Bounds on the magnetization of the site-dependent Hubbard model on the chain of edge-sharing hexagons at n = 3/4

Spin-½ electrons move on an infinite one-dimensional lattice with sites A, B, C and D in each cell. Each cell's bonds, with the far end's cell offset in brackets, are of three types:
  α (legs): A–B, B–A(1)
  β (legs): C–D, D–C(1)
  γ (rungs): A–C
Coordination numbers are 3 for A and C, and 2 for B and D.

  H = −Σ_bonds t T_ij + Σ_sites U d_i,

with T_ij = Σ_σ (c†_iσ c_jσ + h.c.), n_i = n_i↑ + n_i↓ and d_i = n_i↑ n_i↓. Here t = 1; U = 4 on A and D; U = 0 on B and C. There are n = 3/4 electrons per site, or 3 per cell. Let m be twice the total Sᶻ per site, and e(m) the lowest energy per site at that m. How large can m be in a ground state, with and without a field term −b m?

Bounds are rounded outwards (lower ones down, upper ones up), the lines' intercepts down and trial values Φ up. Percentages come from the printed numbers, and the percentage of saturation is rounded up.

Lower bounds come from Anderson's argument. In a symmetry-averaged state equivalent terms have equal means, so one cell of H − μ Σ n_i − 2bSᶻ has the same mean as any cluster operator h with the same total coefficient for each type of term. That mean is at least the lowest level of h over all particle numbers. The coefficients are optimized on the sites A0 B0 C0 D0, and then on A0 B0 C0 D0 A1 B1 C1, there with T_ij and S_i·S_j allowed on further pairs (S_i the spin at i), in 3 s a point. Sites are named by position, so B1 is site B of cell 1. Upper bounds are from matrix-product states of bond dimension up to 56. The gap between the two is given relative to the energy 1.133 that the lowest trial state gains over uncorrelated sites, filled at random so as to minimize just the on-site terms. These have energy 0.

At m = 1/12, with sites numbered from 1 as listed, the coefficients on four sites, at μ = −1.13 and b = 0, round to
  h = −2 T_12 − 2 T_34 − T_13 + 4 d_1 + 4 d_4 + 1.13 n_1 + 1.13 n_2 + 1.13 n_3 + 1.13 n_4.
With 0, 1, 2, … electrons the lowest levels are about 0.00, −1.43, −2.57, −2.672, −2.57, 0.74, 4.75, 10.66, 17.04. The proved minimum gives e ≥ [−2.6719 − 1.13 × 3]/4 ≥ −1.516.

At m = 7/12, the coefficients on four sites, at μ = −0.05 and b = 1.75, round to
  h = −2 T_12 − 2 T_34 − T_13 + 4 d_1 + 4 d_4 + 0.05 n_1 + 0.05 n_2 + 0.05 n_3 + 0.05 n_4 − 3.5 Sᶻ_1 − 3.5 Sᶻ_2 − 3.5 Sᶻ_3 − 3.5 Sᶻ_4.
The levels are about 0.00, −4.26, −7.52, −7.662, −7.52, −6.41, −4.99, 1.35, 8.40. The proved minimum gives e ≥ [−7.6619 − 0.05 × 3 + 1.75 × 7/3]/4 ≥ −0.933.

The table's other lower bounds, including all those on 7 sites, come from separate certificates that are not shown. Unless stated otherwise, what follows uses the better lower bound in each row. Full polarization is m = 3/4. Each certificate holds at every m, as a line of slope b below e(m).
m | lower bound, 4 sites | lower bound, 7 sites | upper bound | gap | the better bound's line
0 | −1.516 | −1.230 | −1.133 | 8.6% | −1.23
1/12 | −1.516 | −1.229 | −1.124 | 9.3% | −1.235 + 0.066m
1/4 | −1.516 | −1.169 | −1.068 | 8.9% | −1.321 + 0.605m
5/12 | −1.224 | −1.037 | −0.943 | 8.3% | −1.468 + 1.034m
1/2 | −1.078 | −0.938 | −0.854 | 7.4% | −1.681 + 1.485m
7/12 | −0.933 | −0.808 | −0.743 | 5.7% | −1.753 + 1.619m
3/4 | −0.641 | −0.533 | −0.497 | 3.2% | –
At full polarization any large enough b will do, so no line is listed.

Without a field, no line may lie above a trial energy at the ground state's m. Here the state with m = 0 reaches −1.133, so m ≤ (−1.133 + 1.321)/0.605 ≤ 0.32. That is 43% of saturation at most. By convexity and spin reversal e(0) is the minimum, so full polarization costs at least −0.533 + 1.133 = 0.6 and at most −0.497 + 1.230 = 0.733 per site. To beat the state with m = 1/2, saturation needs b ≥ (−0.533 + 0.854)/0.25 ≥ 1.284.

In a field, m minimizes e − bm. A line a + sm and a trial value Φ of e − bm then require a + (s − b)m ≤ Φ.
  At b = 0.3 the state with m = 1/12 reaches −1.149, so m ≤ (−1.149 + 1.468)/(1.034 − 0.3) ≤ 0.44.
  At b = 0.6 the state with m = 1/4 reaches −1.218, so m ≤ (−1.218 + 1.681)/(1.485 − 0.6) ≤ 0.53.
  At b = 1 the state with m = 5/12 reaches −1.359, so m ≥ (−1.359 + 1.235)/(0.066 − 1) ≥ 0.13 and m ≤ (−1.359 + 1.753)/(1.619 − 1) ≤ 0.64.
  At b = 1.3 the state with m = 1/2 reaches −1.504, so m ≥ (−1.504 + 1.321)/(0.605 − 1.3) ≥ 0.26.

Convexity also brackets the field that holds a given m between chords (lower limits under 0.01 are left out):
  m = 1/12: b ≤ (−0.943 + 1.229)/(1/3) ≤ 0.86
  m = 1/4: b ≤ (−0.854 + 1.169)/0.25 ≤ 1.26
  m = 5/12: b ≥ (−1.037 + 1.124)/(1/3) ≥ 0.26 and b ≤ (−0.497 + 1.037)/(1/3) ≤ 1.62
  m = 1/2: b ≥ (−0.938 + 1.068)/0.25 ≥ 0.52 and b ≤ (−0.497 + 0.938)/0.25 ≤ 1.77
  m = 7/12: b ≥ (−0.808 + 0.943)/(1/6) ≥ 0.81 and b ≤ (−0.497 + 0.808)/(1/6) ≤ 1.87